Local energies for the Bose–Hubbard model on a graph of five sites and seven bonds

The bonds ⟨ij⟩ are 1–2, 1–3, 1–4, 2–3, 2–4, 3–4, 4–5. N bosons have H = −Σ t(bᵢ†bⱼ + bⱼ†bᵢ) + Σ U nᵢ(nᵢ − 1)/2. Enclose the lowest eigenvalue E₀ for
  N = 3; t = 1; U = 12

Bounds are rounded outwards (lower ones down, upper ones up). Percentages come from the rounded numbers as printed.

Use the symmetric wavefunction ψ of the N positions, labelled by the sites' occupations. A hop from a site with n bosons then carries a factor n. No off-diagonal element is positive, so by Perron–Frobenius some ground state is nonnegative and has every symmetry. Up to the site permutations (1 2 3) and (1 2), the amplitudes (with their weights) are ψ₁ on 30000 (3), ψ₂ on 21000 (18), ψ₃ on 20010 (9), ψ₄ on 20001 (9), ψ₅ on 11100 (6), ψ₆ on 11010 (18), ψ₇ on 11001 (18), ψ₈ on 10020 (9), ψ₉ on 10011 (18), ψ₁₀ on 10002 (9), ψ₁₁ on 00030 (1), ψ₁₂ on 00021 (3), ψ₁₃ on 00012 (3), ψ₁₄ on 00003 (1). The weight w counts the configurations that share an amplitude, times N!/Π nᵢ!. H is symmetric for the squared norm Σ wψ², and ⟨H⟩ = Σ wψ(Hψ)/Σ wψ². On the amplitudes, H acts as
  (Hψ)₁ = 36ψ₁ − 6ψ₂ − 3ψ₃
  (Hψ)₂ = −ψ₁ + 9ψ₂ − ψ₃ − 2ψ₅ − 2ψ₆
  (Hψ)₃ = −ψ₁ − 2ψ₂ + 12ψ₃ − ψ₄ − 4ψ₆ − 2ψ₈
  (Hψ)₄ = −ψ₃ + 12ψ₄ − 4ψ₇ − 2ψ₉
  (Hψ)₅ = −6ψ₂ − 3ψ₆
  (Hψ)₆ = −2ψ₂ − 2ψ₃ − ψ₅ − 2ψ₆ − ψ₇ − 2ψ₈
  (Hψ)₇ = −2ψ₄ − ψ₆ − 2ψ₇ − 2ψ₉
  (Hψ)₈ = −2ψ₃ − 4ψ₆ + 10ψ₈ − 2ψ₉ − ψ₁₁
  (Hψ)₉ = −ψ₄ − 2ψ₇ − ψ₈ − 2ψ₉ − ψ₁₀ − ψ₁₂
  (Hψ)₁₀ = −2ψ₉ + 10ψ₁₀ − ψ₁₃
  (Hψ)₁₁ = −9ψ₈ + 36ψ₁₁ − 3ψ₁₂
  (Hψ)₁₂ = −6ψ₉ − ψ₁₁ + 12ψ₁₂ − 2ψ₁₃
  (Hψ)₁₃ = −3ψ₁₀ − 2ψ₁₂ + 12ψ₁₃ − ψ₁₄
  (Hψ)₁₄ = −3ψ₁₃ + 36ψ₁₄
The row sums are 27, 3, 2, 5, −9, −10, −7, 1, −8, 7, 24, 3, 6, 33, so E₀ ≥ −10 (Gershgorin).

For any positive ψ, the lowest level is a weighted average of the entry-by-entry ratios Hψ/ψ, as the overlap of ψ with that nonnegative ground state shows. So the least ratio is a lower bound (Barta), while ⟨H⟩ is an upper bound. ψ = (1, 2, 3, 2, 5, 6, 5, 3, 5, 1, 1, 2, 1, 1) gives Hψ = (15, −8, −1, −9, −30, −38, −30, −11, −28, −1, 3, −9, 4, 33), with ratios of about 15, −4, −0.33, −4.5, −6, −6.33, −6, −3.67, −5.6, −1, 3, −4.5, 4, 33. The least gives E₀ ≥ −19/3 ≥ −6.3334, and ⟨H⟩ = (45 − 288 − 27 − 162 − 900 − 4104 − 2700 − 297 − 2520 − 9 + 3 − 54 + 12 + 33)/(3 + 72 + 81 + 36 + 150 + 648 + 450 + 81 + 450 + 9 + 1 + 12 + 3 + 1) ≤ −5.4922.

ψ = (2, 5, 6, 5, 14, 17, 14, 7, 13, 2, 2, 5, 1, 1) gives Hψ = (24, −25, −27, −28, −81, −98, −81, −38, −73, −7, −6, −22, −5, 33), with ratios of about 12, −5, −4.5, −5.6, −5.79, −5.76, −5.79, −5.43, −5.62, −3.5, −3, −4.4, −5, 33. The least gives E₀ ≥ −81/14 ≥ −5.7858, and ⟨H⟩ = (144 − 2250 − 1458 − 1260 − 6804 − 29988 − 20412 − 2394 − 17082 − 126 − 12 − 330 − 15 + 33)/(12 + 450 + 324 + 225 + 1176 + 5202 + 3528 + 441 + 3042 + 36 + 4 + 75 + 3 + 1) ≤ −5.6446.

Hence −5.7858 ≤ E₀ ≤ −5.6446, a gap of 2.5% of the trial energy's depth below the best unsymmetrized configuration (at 0). Numerically (uncertified) E₀ ≈ −5.6601, so the lower bound has 89% of the slack.